A Landau-level droplet of ten bosons at L = 5 with V₀ and V₂ repulsion: bounds from pair numbers

Ten bosons in the plane are restricted to one Landau level, with orbitals of angular momentum 0, 1, 2, … and total angular momentum L = 5, which leaves 7 states. A pair of relative angular momentum m (even) has the energy V_m = 1 at m = 0, 0.25 at m = 2 and 0 beyond. Bound the least interaction energy E.

After allowing for any numerical error, bounds are rounded outwards (lower ones down, upper ones up).

The energy is Σ V_m n_m, where n_m ≥ 0 is the mean number of pairs with that m, so conditions on the n_m bound it from below. The m of the 45 pairs sum to 10/2 times the part of L that isn't in the centre of mass, so Σ m n_m ≤ 10·5/2 = 25, a mean m ≤ 5/9. The optimum, on the convex hull of V_m, is n₀ = 32.5 and n₂ = 12.5, with V₀ = 1 and V₂ = 0.25, so E ≥ 32.5·1 + 12.5·0.25 → 35.62.

The guiding-centre structure factor at wave number √x is a mean square. Averaged over directions, that says S(x) = 5 exp(x/2) + Σ n_m L_m(x) ≥ 0, with Laguerre's L_m. That optimum satisfies this at all 19 points tried, so nothing is gained.

From above, the best single configuration, in the orbitals 0⁸ 2¹ 3¹ (exponents are occupations), has n₀, n₂, n₄ ≈ 34.63, 10.25, 0.13 and, from all its unrounded n_m, E ≤ 37.19. Diagonalization gives 32.50, 12.50, 0 and E ≤ 35.63. So the pair bound is already sharp, to within 10⁻⁶ before rounding.

For L = 2 to 7, the best of these methods, rerun at each L, put E in [41.25, 41.26], [39.37, 39.38], [37.50, 37.51], [35.62, 35.63], [33.75, 33.76], [31.87, 31.88]. So it falls strictly on reaching L = 3, 4, 5, 6 and 7, where the lowest state can't be a centre-of-mass excitation.